Critical couplings of the well (3 + r)e^(−r), from Birman–Schwinger traces

In the continuum in three dimensions, H = −∇² − g v(r) (ħ = 1, mass ½), with v(r) = (3 + r)e^(−r). Bound states with ℓ = 0 appear at couplings g₁ < g₂ < …. Bound the first two from the sums Tₙ = Σⱼ gⱼ⁻ⁿ, then repeat for v multiplied by e^(−r) and for v multiplied by r.

Bounds are rounded outwards (lower ones down, upper ones up). Percentages come from the printed numbers.

At zero energy the reduced radial function obeys f″ = −g v f. Starting from f(∞) = 1, it is regular when the Jost function D(g) = f(0) vanishes. In f = Σ(−g)ⁿfₙ, with f₀ = 1, each fₙ₊₁ is v fₙ integrated twice from infinity. With D = Σ(−g)ⁿdₙ:

v f₀ = (3 + r)e^(−r)
f₁ = (5 + r)e^(−r)
d₁ = 5
v f₁ = (15 + 8r + r²)e^(−2r)
f₂ = (49/8 + 5r/2 + r²/4)e^(−2r)
d₂ = 49/8 = 6.125
v f₂ = (147/8 + 109r/8 + 13r²/4 + r³/4)e^(−3r)
f₃ = (2149/648 + 443r/216 + 5r²/12 + r³/36)e^(−3r)
d₃ = 2149/648 ≈ 3.316358
v f₃ = (2149/216 + 767r/81 + 713r²/216 + r³/2 + r⁴/36)e^(−4r)
f₄ = (167153/165888 + 17333r/20736 + 1777r²/6912 + 5r³/144 + r⁴/576)e^(−4r)
d₄ = 167153/165888 ≈ 1.007626
d₅ ≈ 0.1956856

Decimals are shown rounded, and later steps use unrounded values. D is the determinant Π(1 − g/gⱼ) of a positive kernel, so T₁ = d₁, T₂ = d₁T₁ − 2d₂, and so on by Newton's identities:

T₂ = 25 − 49/4 = 51/4 = 12.75
T₃ = 255/4 − 245/8 + 2149/216 = 1163/27 ≈ 43.07407
T₄ = 5815/27 − 2499/32 + 10745/648 − 167153/41472 = 690407/4608 ≈ 149.8279
T₅ ≈ 523.5347

Positivity means Tₙ^(−1/n) < g₁ < Tₙ₋₁/Tₙ. By Bonferroni's inequalities, the first zero of D cut off at order n is a lower bound for odd n and an upper one for even n. A validated node count gives 0.28590999 < g₁ < 0.28591000, and brackets give each printed bound's relative error, from the middle of that interval.

n | Tₙ^(−1/n) | Tₙ₋₁/Tₙ | zero at order n
1 | 0.200 (30%) | none | 0.200 (30%)
2 | 0.2800 (2.1%) | 0.393 (37%) | 0.351 (23%)
3 | 0.28527 (0.22%) | 0.297 (3.9%) | 0.2831 (0.98%)
4 | 0.285826 (0.029%) | 0.2875 (0.56%) | 0.28608 (0.059%)
5 | 0.285897 (0.0045%) | 0.28619 (0.098%) | 0.2859036 (0.0022%)

Four traces also define a 2×2 Ritz problem, (T₁ − gT₂)(T₃ − gT₄) = (T₂ − gT₃)², or g² − 3.640000g + 0.9613672 = 0. Its roots G₁ ≈ 0.286692 and G₂ ≈ 3.3533 give g₁ ≤ 0.28670, 2.0 times closer than T₃/T₄, and g₂ ≤ 3.36. Taking G₂⁻⁴ ≈ 0.00791 out of T₄ raises that trace's bound from 0.2858260 to g₁ ≥ 0.2858298, which removes 4.5% of its error. Taking G₁⁻² ≈ 12.167 out of T₂ gives g₂ ≥ 1.30, which is 16% below the node count's g₂ ≈ 1.5555.

For v multiplied by e^(−r):
v f₀ = (3 + r)e^(−2r)
f₁ = (1 + r/4)e^(−2r)
d₁ = 1
v f₁ = (3 + 7r/4 + r²/4)e^(−4r)
f₂ = (127/512 + r/8 + r²/64)e^(−4r)
d₂ = 127/512 ≈ 0.2480469
v f₂ = (381/512 + 319r/512 + 11r²/64 + r³/64)e^(−6r)
f₃ = (2263/82944 + 1145r/55296 + r²/192 + r³/2304)e^(−6r)
d₃ = 2263/82944 ≈ 0.02728347
d₄ = 1145825/679477248
T₂ = 1 − 127/256 = 129/256 ≈ 0.5039063
T₃ = 129/256 − 127/512 + 2263/27648 = 9337/27648 ≈ 0.3377098
T₄ = 9337/27648 − 16383/131072 + 2263/82944 − 1145825/169869312 = 1467517/6291456 ≈ 0.2332555
Then g² − 18.06958g + 24.00101 = 0, so 1.43895 ≤ g₁ ≤ 1.4436 and, from T₂, 6.44 ≤ g₂ ≤ 16.63.

For v multiplied by r:
v f₀ = (3r + r²)e^(−r)
f₁ = (12 + 7r + r²)e^(−r)
d₁ = 12
v f₁ = (36r + 33r² + 10r³ + r⁴)e^(−2r)
f₂ = (123/4 + 159r/4 + 18r² + 7r³/2 + r⁴/4)e^(−2r)
d₂ = 123/4 = 30.75
v f₂ = (369r/4 + 150r² + 375r³/4 + 57r⁴/2 + 17r⁵/4 + r⁶/4)e^(−3r)
f₃ = (48823/1458 + 66637r/972 + 2969r²/54 + 7291r³/324 + 271r⁴/54 + 7r⁵/12 + r⁶/36)e^(−3r)
d₃ = 48823/1458 ≈ 33.48628
d₄ = 159961483/7962624
T₂ = 144 − 123/2 = 165/2 = 82.5
T₃ = 990 − 369 + 48823/486 = 350629/486 ≈ 721.4588
T₄ = 701258/81 − 20295/8 + 97646/243 − 159961483/1990656 = 4274675239/663552 ≈ 6442.110
Then g² − 1.621054g + 0.1687372 = 0, so 0.111621 ≤ g₁ ≤ 0.11181 and, from T₂, 0.632 ≤ g₂ ≤ 1.510.

In these two cases node counts give g₁ ≈ 1.43940 and 0.111635, and g₂ ≈ 7.6770 and 0.73602, so g₂/g₁ goes from 5.44 to 5.33 and 6.59. Bargmann's 1/T₁ now falls short of g₁ by 31% and 25%, and T₂^(−1/2) by 2.1% and 1.4%.